Twelve spin-½ electrons on Haldane's sphere at 2l = 9 with Coulomb repulsion, total spin 0

N = 12 spin-½ electrons share the 10 orbitals of one Landau level on a sphere, a finite shell with l = 9/2. That is one flux quantum above the value 2l = (3/4) N − 1 of the singlet ν = 4/3 state. With n_m the number of pairs of angular momentum 2l − m (spin triplets for odd m, singlets otherwise), and Haldane's pseudopotentials V_m as coefficients,
H = 0.9762 n₀ + 0.5013 n₁ + 0.3867 n₂ + 0.332 n₃ + 0.2999 n₄ + 0.2792 n₅ + 0.2654 n₆ + 0.2563 n₇ + 0.2508 n₈ + 0.2481 n₉.
These are the rounded values for 1/r (in units of e²/εℓ) in the n = 0 Landau level, with r the chord in magnetic lengths ℓ and radius √(9/2). There is no neutralizing background. Bound the lowest energy E with total spin S = 0.

Bounds are rounded outwards (lower ones down, upper ones up), and the certificate's constant down. Gaps come from the printed numbers, and the shares of the excess are rounded to sum to 100%.

The 10 numbers n_m ≥ 0 sum to 66, of which S(S + 1)/2 + 3N(N − 2)/8 = 45 are triplets. Spread evenly over the pair states they give 28.433, the mean energy of all 13,860 states with S = S_z = 0. The best S = 0 vector in 2,592 occupation states (0.6 s) gives E ≤ 26.409. Gaps to the upper bound are given as shares of the 2.024 gained below that mean.

Minimizing ⟨H⟩ over mean n_m, under conditions that every state obeys, bounds E from below. The rank-k density multipole has the square G_k = 12 + 2 Σ R_k(m) n_m ≥ 0, where the 6j symbol in R_k(m) = 10(−1)^m{9/2 9/2 9−m; 9/2 9/2 k} makes it a polynomial in x = (9 − m)(10 − m)/49.5 − 1: R₁ = x, R₂ = (99 x² + 2 x − 33)/64. The spin density gives G′_k = 36 + 2 (Σ_triplet − 3 Σ_singlet) R_k n_m ≥ 0. The eight holes form h_m = n_m − (1/5) w_m ≥ 0 pairs in a channel of w_m states, so n₀ ≥ 19/5, n₁ ≥ 51/5, n₂ ≥ 3 and so on.
With G₁ alone, the minimum 22.740 has n₂ = 225/13, n₃ = 45 and n₄ = 48/13, where R₁ ≈ 0.131, −0.152, −0.394 and G₁ = 0.
With G₁ and G₂ alone, the minimum 24.682 has n₁ = 746/45, n₂ = 21, n₃ ≈ 14.30 and n₉ = 890/63, where R₂ ≈ −0.182, −0.485, −0.485, 1.000 and G₁ = G₂ = 0.
With G₁, …, G₃ alone, the minimum 25.227 has n₁ ≈ 26.87, n₂ ≈ 8.53, n₄ = 163/65, n₅ ≈ 18.13 and n₆ ≈ 9.96, where R₃ ≈ −0.490, −0.261, 0.451, 0.404, 0.092 and G₁ = G₂ = G₃ = 0.
With G₁, …, G₄ alone, the minimum 25.689 has n₀ ≈ 1.35, n₁ ≈ 26.20, n₃ ≈ 5.57, n₄ ≈ 19.65, n₅ ≈ 6.94 and n₉ ≈ 6.28, where R₄ ≈ 0.126, −0.434, 0.382, −0.020, −0.408, 1.000 and G₁ = G₂ = G₃ = G₄ = 0.
Each row gives the bound, and the multipole that its minimum violates most (relative to its constant term), both from unrounded n_m.
conditions | E ≥ | gap | worst multipole | time
G_k, k ≤ 1 | 22.740 | 181% | G₂ = −51 | <1 ms
G_k, k ≤ 2 | 24.682 | 85% | G₃ = −38 | 1 ms
G_k, k ≤ 3 | 25.227 | 58% | G₄ = −30 | 2 ms
G_k, k ≤ 4 | 25.689 | 36% | G₅ = −30 | 2 ms
G_k, k ≤ 5 | 25.888 | 26% | G₆ = −12 | 3 ms
G_k, k ≤ 6 | 25.911 | 25% | G₇ = −7.3 | 3 ms
G_k, k ≤ 8 | 25.913 | 25% | G′₂ = −21 | 4 ms
all G_k, G′_k | 25.914 | 24% | all ≥ 0 | 8 ms
+ holes | 26.284 | 6.2% | all ≥ 0 | 10 ms
Onsager's choice, subtracting the potential's own multipole expansion, gives 25.911 (gap 25%).

A rounded certificate for the full linear program subtracts
0.128 G₁ + 0.0546 G₂ + 0.0137 G₃ + 0.0013 G′₅ + 0.2829 h₀ + 0.0056 h₆ + 0.0015 h₈ + 0.0061 h₉ + 0.0023 (triplets − 45)
from H, leaving the constant −1.21148 and pair energies ≥ 0.41650. So E ≥ 66·0.41650 − 1.21148 ≥ 26.277. The best trial state's excess of 0.132 over that sits, by unrounded values, in G₂ (44%), G₃ (25%), G′₅ (14%) and h₆ (7%), with the other 10% in smaller terms. The unrounded certificate, which isn't printed, proves the stronger 26.284.

For cubic O, O†O + OO† has no three-body part, so it constrains the n_m too. Its positivity for O = a†a†a† (T1: 22 blocks up to 3×3, 50 ms) gives 26.315 (gap 4.6%). Adding O = a†a†a (T2: 27 blocks up to 10×10, 0.1 s) gives 26.364 (gap 2.2%). In all, 26.364 ≤ E ≤ 26.409, with the lower bound from the run with T2, whose own certificate isn't printed.

The mean n_m at each optimum, and the structure factor from all the unrounded n_m (uncertified):
m | x | spread evenly | linear program | + T1, T2 | best trial
0 | 0.82 | 7.25 | 3.80 | 3.80 | 3.81
1 | 0.45 | 17.00 | 15.67 | 17.62 | 18.14
2 | 0.13 | 5.73 | 12.46 | 7.46 | 7.26
3 | −0.15 | 13.00 | 10.68 | 13.36 | 11.81
4 | −0.39 | 4.20 | 2.74 | 5.01 | 5.89
5 | −0.60 | 9.00 | 10.35 | 7.98 | 8.59
6 | −0.76 | 2.67 | 1.40 | 3.20 | 3.02
7 | −0.88 | 5.00 | 7.70 | 4.92 | 5.33
8 | −0.96 | 1.15 | 0.60 | 1.54 | 1.02
9 | −1.00 | 1.00 | 0.60 | 1.12 | 1.13
G_k/12 for k = 1, …, 9, linear program: 0, 0, 0, 0.54, 1.29, 0.78, 0.88, 0.18, 0.14.
+ T1, T2: 0.00, 0.04, 0.14, 0.55, 0.49, 0.50, 0.56, 0.63, 0.58.
Best trial: 0.00, 0.09, 0.20, 0.33, 0.47, 0.61, 0.69, 0.65, 0.46.

The same conditions, spin by spin:
S | E ≥ | E ≤
0 | 26.364 | 26.409
1 | 26.364 | 26.431
2 | 26.365 | 26.445
3 | 26.372 | 26.503
4 | 26.416 | 26.557
The ground state must have S ≤ 3. A Zeeman term −B S_z forces S = 4 when B > 0.185, and can't when 0 ≤ B < 0.001.